Periodic minorants for the fluxonium potential φ² − cos φ − 0.1 cos 2φ

A Josephson junction shunted by an inductor, at zero flux, has H = 4n² + V in units of its charging energy, with V = φ² − cos φ − 0.1 cos 2φ. Here n = −i d/dφ, and φ runs over the whole line. Bound the two lowest levels, E₀ and E₁.

Bounds, including those on π² and E₁ − E₀, are rounded outwards (lower ones down, upper ones up). Gaps come from the printed numbers.

Replacing the cosines by −1.1 leaves an oscillator of frequency 4, so E₀ ≥ 0.90 and E₁ ≥ 4.90. To do better, take a whole number M, put z = cos(φ/M), and keep the first J of the positive terms in φ² = M²[2(1 − z) + (1/3)(1 − z)² + (4/45)(1 − z)³ + …], for |φ| ≤ πM. Neumann cuts at ±πM only lower the levels, so in each parity the lesser of the inner level and the least V outside is a lower bound. With M = 2, V > 38.1 outside, as π² > 9.8, and J = 1 gives V ≥ −0.8z⁴ − 1.2z² − 8z + 8.9 inside. The inner problem's lowest even and odd states ψ have the sign of a factor G, so μₜ = ∫zᵗGψ dφ are moments of a positive measure (Handy and Bessis). Write (H − E)Gh(z) = GR, with primes for d/dz. Then ∫GRψ dφ = 0 is their recursion.
For E₀, with G = 1 and μ₀ = 1:
  R = (z² − 1)h″ + zh′ + (−0.8z⁴ − 1.2z² − 8z + 8.9 − E)h
  −0.8μₜ₊₄ − 1.2μₜ₊₂ − 8μₜ₊₁ + [0.1(10t² + 89) − E]μₜ − t(t − 1)μₜ₋₂ = 0
  μ₄ = 11.125 − 1.25E − 10μ₁ − 1.5μ₂
  μ₅ = 12.375μ₁ − 1.25Eμ₁ − 10μ₂ − 1.5μ₃
  μ₆ = (−307 + 30E + 240μ₁ + 294μ₂ − 20Eμ₂ − 160μ₃)/16
At E = 1.2,
  h = z⁴ + z² + 0.4z + 0.37
  h′ = 4z³ + 2z + 0.4
  h″ = 12z² + 2
  R = −0.8z⁸ − 2z⁶ − 8.32z⁵ + 22.204z⁴ − 8.48z³ − 3.944z² + 0.52z + 0.849
R is positive for −1 < z < 1, with minimum 0.013 at z ≈ 0.658. As h > 0 too, the local energy E + R/h exceeds E, and E₀ > 1.2 (Barta).
For E₁, with G = sin(φ/4) and μ₀ = 1:
  R = (z² − 1)h″ + (2z + 1)h′ + (−0.8z⁴ − 1.2z² − 8z + 9.15 − E)h
  −0.8μₜ₊₄ − 1.2μₜ₊₂ − 8μₜ₊₁ + [0.05(20t² + 20t + 183) − E]μₜ + tμₜ₋₁ − t(t − 1)μₜ₋₂ = 0
  μ₄ = (183 − 20E − 160μ₁ − 24μ₂)/16
  μ₅ = (20 + 223μ₁ − 20Eμ₁ − 160μ₂ − 24μ₃)/16
  μ₆ = (−629 + 60E + 560μ₁ + 678μ₂ − 40Eμ₂ − 320μ₃)/32
At E = 5.71,
  h = z⁶ + 2z⁵ + 3.6z⁴ + 7.6z³ + 11.4z² + 9.9z + 3.77
  h′ = 6z⁵ + 10z⁴ + 14.4z³ + 22.8z² + 22.8z + 9.9
  h″ = 30z⁴ + 40z³ + 43.2z² + 45.6z + 22.8
  R = −0.8z¹⁰ − 1.6z⁹ − 4.08z⁸ − 16.48z⁷ + 16z⁶ + 27.04z⁵ − 13.112z⁴ − 11.336z³ + 3.492z² + 0.896z + 0.0688
R is positive for −1 < z < 1, with minimum 0.014 at z ≈ 0.606. Also h > 0, so E₁ > 5.71.

The table has the best bounds found for other M and J too, each with an exactly checked h. Diagonalization guides the choice of M, E and the highest moment, and the times leave out the lower orders run first. The gap is from E₀'s lower bound to its best upper bound, which is given below, relative to E₁ − E₀ ≈ 4.66.

M | J | highest moment in either parity | E₀ ≥ | E₁ ≥ | gap | seconds
2 | 1 | 12 | 1.304 | 5.73 | 0.011 | 0.2
2 | 2 | 16 | 1.3468 | 5.958 | 0.0014 | 0.3
3 | 1 | 20 | 1.331 | 5.88 | 0.0048 | 0.5
3 | 3 | 24 | 1.35302 | 6.0076 | 3.1×10⁻⁵ | 0.5
4 | 4 | 32 | 1.3531610 | 6.009113 | 5.1×10⁻⁷ | 2
5 | 8 | 32 | 1.35316317 | 6.0091426 | 4.1×10⁻⁸ | 2

For M = 3 and J = 3 the potential is −3.2z⁶ + 4.8z⁴ − 4.8z³ + 3.6z² − 23.4z + 21.9. Moments up to z⁸, z¹², z¹⁶, z²⁰ and z²⁴ give E₀ ≥ 0.49, 1.327, 1.35267, 1.35301 and 1.35302.

From above, a Gaussian of variance v, and φ times it, have the energies
  1/v + v − exp(−0.5v) − 0.1 exp(−2v)
  3/v + 3v − (1 − v) exp(−0.5v) − 0.1(1 − 4v) exp(−2v)

oscillator states of each parity | v | E₀ ≤ | E₁ ≤
1 | 1 | 1.380 | 6.041
4 | 0.7 | 1.3531700 | 6.009217
12 | 0.7 | 1.35316336 | 6.0091442
45 | 0.4 | 1.35316336 | 6.0091442

So the best bounds put the transition energy E₁ − E₀ in [4.65597924, 4.65598103].